Gap of an XYZ ferromagnet at its factorizing field on the triangular lattice

Spins ½ sit on the triangular lattice (each site has 6 neighbours). H sums a term h over the bonds: P + Q, where P projects on |↑↑⟩ − 3|↓↓⟩ and Q on the singlet. Bound the least nonzero level Δ in the limit of large tori.

All bounds are rounded outwards (lower ones down, upper ones up). The percentage width comes from the printed bounds.

In Pauli matrices, h = 1/2 − (2/5)XX′ − (1/10)YY′ − (1/5)(Z + Z′). The two uniform products of |↑⟩ ± (√3/3)|↓⟩ have zero energy, and overlap by 1/2 per site. This H also governs the second moments of a random circuit of Haar gates on sites of dimension 2.

Upper bounds. Call one ground state's spin 0 and the orthogonal spin 1. Then h gives 01 the energy 4/5 and 11 the energy 2/5, with amplitude −1/5 for 01 ↔ 10 and −√3/5 for 01 ↔ 11. Waves of a few flips become orthogonal to both ground states on large tori. One flip spread evenly over all sites costs 6 × 3/5 = 18/5. The normalized uniform waves of one flip and two on bonds have the matrix [[18/5,−6/5], [−6/5,38/5]], whose lowest level gives Δ ≤ 3.27. Bloch waves of all configurations within 1, 2, 3 moves of one flip (4, 21, 118 per cell, 0.07 s) give 3.27, 3.21, 3.19, and 87.7% of the best one's weight is on single flips. Allowing up to 5 moves gains nothing in the first 3 digits.

Lower bounds come from H² ≥ γH. In H², products of disjoint bonds are ≥ 0, and adjacent ones obey {h,h′} ≥ −c(h + h′), with c set by the worse parity sector of three spins:
on ↑↑↑, ↓↓↑, ↓↑↓, ↑↓↓: h + h′ = [[2,−3,0,−3], [−3,14,−5,0], [0,−5,10,−5], [−3,0,−5,14]]/10, {h,h′} = [[1,−9,15,−9], [−9,45,−35,17], [15,−35,25,−35], [−9,17,−35,45]]/50, c = 2/5
Also h² = h. So each bond is left with γ = 1 − 10 × 2/5 ≈ −3.0, which proves nothing.

Knabe's argument squares the star of bonds at each site, which counts each adjacent pair once and each h² twice. The star of 6 has gap ≥ 0.603. Then each bond is left with γ = 0.603 + 0.603 − 1, and Δ ≥ 0.206.
The triangles of bonds have gap 6/5. Square each instead, correct the count of h², and pay c for the adjacent pairs left over. Then each bond is left with γ = 2 × 6/5 − 1 − 6 × 2/5 ≈ −1.0, which proves nothing.

A semidefinite program instead splits H² − γH, sharing out its nearby products and each P and Q among clusters so that every cluster's operator is ≥ 0:
clusters added | shapes so far | unknown weights | Δ ≥ | seconds
three connected sites | 3 | 6 | fails (≈ −0.71) | 0.02
a site with its neighbours and all their mutual bonds | 4 | 19 | 1.80 | 0.2
all connected sets of 4 | 11 | 71 | 1.80 | 0.3
all connected sets of 5 | 33 | 377 | 2.08 | 1
Without the products of disjoint bonds, the last row would give 0.611.

So 2.08 ≤ Δ ≤ 3.19, a width of 35% of the upper bound.